Bounds on the magnetization curve of the spin-1/2 Heisenberg antiferromagnet on a modulated square lattice, J = (1, 1/4, 1/2)

Spins 1/2 sit on an infinite square lattice with a periodic pattern of couplings. Its 2D cell has eight sites (A1 to A4, B1 to B4), and B2(−1,0) is B2 shifted by (−1,0) cells. Each cell's 16 bonds form three symmetry classes:
class 1, J₁ = 1: A1–A2, A1–A4, A2–A3, A3–A4 (making squares)
class 2, J₂ = 1/4: A1–B2(−1,0), A1–B3, A2–B1, A2–B4(0,−1), A3–B2, A3–B3(1,0), A4–B1(0,1), A4–B4 (making squares)
class 3, J₃ = 1/2: B1–B2(−1,−1), B1–B3, B2–B4, B3–B4(−1,−1) (making squares)
H = Σ J Sᵢ·Sⱼ − h Σ Sᶻᵢ counts each bond once, with ħ = 1. Bound the ground-state energy per site e at every h ≥ 0, and the field h* at which all spins become polarized.

Decimal bounds and ranges are rounded outwards (lower ends down, upper ends up). Gaps come from the rounded bounds.

Let c₁, c₂, c₃ be the mean of ⟨S·S⟩ over each class, and m that of ⟨Sᶻ⟩, which by site letter is m = (1/2)m(A) + (1/2)m(B). Then e = (1/2)c₁ + (1/4)c₂ + (1/4)c₃ − hm. A piece with total spin T has Tᶻ ≤ T, so any rising line under its levels, plotted against T, is an operator inequality in Tᶻ. Averaged over the piece's symmetry copies, it holds for these means in any state. S₁, S₂, … are a piece's spins as listed, and a sum of spins shares its letter with its quantum number.

The bond A1–A2 has levels −3/4, 1/4 at T = 0, 1, so c₁ ≥ max[−3/4, 2m(A) − 3/4].
The bond A1–B2(−1,0) likewise gives c₂ ≥ max[−3/4, m(A) + m(B) − 3/4].
The bond B1–B2(−1,−1) likewise gives c₃ ≥ max[−3/4, 2m(B) − 3/4].
(a) On the three-arm star {A1, A2, A4, B3}, K = S₂+S₃+S₄ and T = S₁+K give S₁·K = (1/2)T(T+1) − (1/2)K(K+1) − 3/8. Its lowest level for each T is −3/4, −5/4, 3/4 at T = 0, 1, 2, and Tᶻ averages to 3m(A) + m(B). So
  2c₁ + c₂ ≥ max[−5/4, 6m(A) + 2m(B) − 13/4].
(b) On the square {A1, A3, A2, A4} (opposite corners first), K = S₁+S₂, L = S₃+S₄ and T = K+L give K·L = (1/2)T(T+1) − (1/2)L(L+1) − (1/2)K(K+1). Its lowest level for each T is −2, −1, 1 at T = 0, 1, 2, and Tᶻ averages to 4m(A). So
  4c₁ ≥ max[−2, 4m(A) − 2, 8m(A) − 3].
(c) The square {B1, B4(−1,−1), B3, B2(−1,−1)} (opposite corners first) has the levels of (b), and Tᶻ averages to 4m(B). So
  4c₃ ≥ max[−2, 4m(B) − 2, 8m(B) − 3].
(d) On the two-arm star {A1, B3, B2(−1,0)}, K = S₂+S₃ and T = S₁+K give S₁·K = (1/2)T(T+1) − (1/2)K(K+1) − 3/8. Its lowest level for each T is −1, 1/2 at T = 1/2, 3/2, and Tᶻ averages to m(A) + 2m(B). So
  2c₂ ≥ max[−1, (3/2)m(A) + 3m(B) − 7/4].

Minimizing e under these, with c₁ ≤ 1/4, c₂ ≤ 1/4, c₃ ≤ 1/4, |m(A)| ≤ 1/2 and |m(B)| ≤ 1/2, gives a broken line:
h | optimal c₁, c₂, c₃ | optimal m(A), m(B) | e ≥
0 to 1/2 | −3/8, −1/2, −1/2 | 1/8, 0 | −7/16 − (1/16)h
1/2 to 3/4 | −3/8, −1/2, −3/8 | 1/8, 1/8 | −13/32 − (1/8)h
3/4 to 3/2 | −5/12, −5/12, −1/4 | 1/12, 1/4 | −3/8 − (1/6)h
3/2 to 7/4 | −1/4, −1/8, 0 | 1/4, 3/8 | −5/32 − (5/16)h
7/4 to 19/8 | −1/4, 1/16, 1/4 | 1/4, 1/2 | −3/64 − (3/8)h
above 19/8 | 1/4, 1/4, 1/4 | 1/2, 1/2 | 1/4 − (1/2)h
As e is concave in h, and its slope is at least −1/2, only the corners need proof, each by a positive combination of the inequalities. For example:
  h = 0: e = (1/4)(2c₁ + c₂) + (1/4)c₃ ≥ −5/16 − 1/8 = −7/16
  h = 3/2: e = (1/4)(c₂ − m(A) − m(B)) + (1/4)(c₃ − 2m(B)) + (1/2)(c₁ − m(A)) ≥ −3/16 − 3/16 − 1/4 = −5/8
  h = 19/8: e = (5/16)(−m(B)) + (1/2)(c₁ − 2m(A)) + (1/4)(c₃ − 2m(B)) + (1/16)(4c₂ − 3m(A) − 6m(B)) ≥ −5/32 − 3/8 − 3/16 − 7/32 = −15/16

Trial states give upper bounds. In the cone state the spins have azimuth 0° at A1, 180° at A2, 0° at A3, 180° at A4, 0° at B1, 180° at B2, 180° at B3, 0° at B4 in every cell, and one polar angle θ. So e ≤ −(1/4) sin²θ + (1/4) cos²θ − (1/2)h cos θ, which is least at cos θ = (1/2)h, up to 1.
State 1 has A1, A3, B1 and B4 down and the rest up: c₁ = −1/4, c₂ = −1/4, c₃ = −1/4 and m = 0, so e ≤ −1/4.
State 2 has each class-1 square at its lowest level with T = Tᶻ = 0, and the other spins up: c₁ = −1/2, c₂ = 0, c₃ = 1/4 and m = 1/4, so e ≤ −3/16 − (1/4)h.
State 3 has each class-1 square at its lowest level with T = Tᶻ = 1, shared equally by its sites, and the other spins up: c₁ = −1/4, c₂ = 1/8, c₃ = 1/4 and m = 3/8, so e ≤ −1/32 − (3/8)h.
State 4 has all spins up: c₁ = 1/4, c₂ = 1/4, c₃ = 1/4 and m = 1/2, so e ≤ 1/4 − (1/2)h.

The pieces are added one at a time below. Gaps are relative to 0.250, the size of the trial energy at h = 0. The last column is what the inequalities allow once e is at most the trial energy, before that is rounded.
h | e ≥ from bonds | with (a) | with (b) | with (c) | with (d) | e ≤ | gap | m over its saturated value
0 | −0.750 | −0.500 | −0.500 | −0.438 | −0.438 | −0.250 (state 1) | 75% | ≤ 0.50
0.5 | −0.750 | −0.550 | −0.542 | −0.480 | −0.469 | −0.312 (state 2) | 63% | ≤ 0.63
1 | −0.750 | −0.600 | −0.584 | −0.542 | −0.542 | −0.437 (state 2) | 42% | ≤ 0.71
1.5 | −0.750 | −0.700 | −0.625 | −0.625 | −0.625 | −0.593 (state 3) | 13% | 0.25 to 0.79
2 | −0.875 | −0.850 | −0.813 | −0.813 | −0.797 | −0.781 (state 3) | 6.4% | 0.62 to 0.84

Above h = 19/8 the lower bound equals the polarized state's energy, so h* ≤ 19/8. The cone is lower than that state up to h = 2. Small tilts εu, with u = 4, −4, 4, −4, 1, −1, −1, 1 on A1, A2, A3, A4, B1, B2, B3, B4, do better. As Σ(uᵢ − uⱼ)² is 256, 200 and 16 by class, they change a cell's energy by ε²/2 times hΣSᵢuᵢ² − ΣJSᵢSⱼ(uᵢ − uⱼ)² = 34h − 157/2, which is negative for h < 157/68. So 2.308 ≤ h* ≤ 2.375.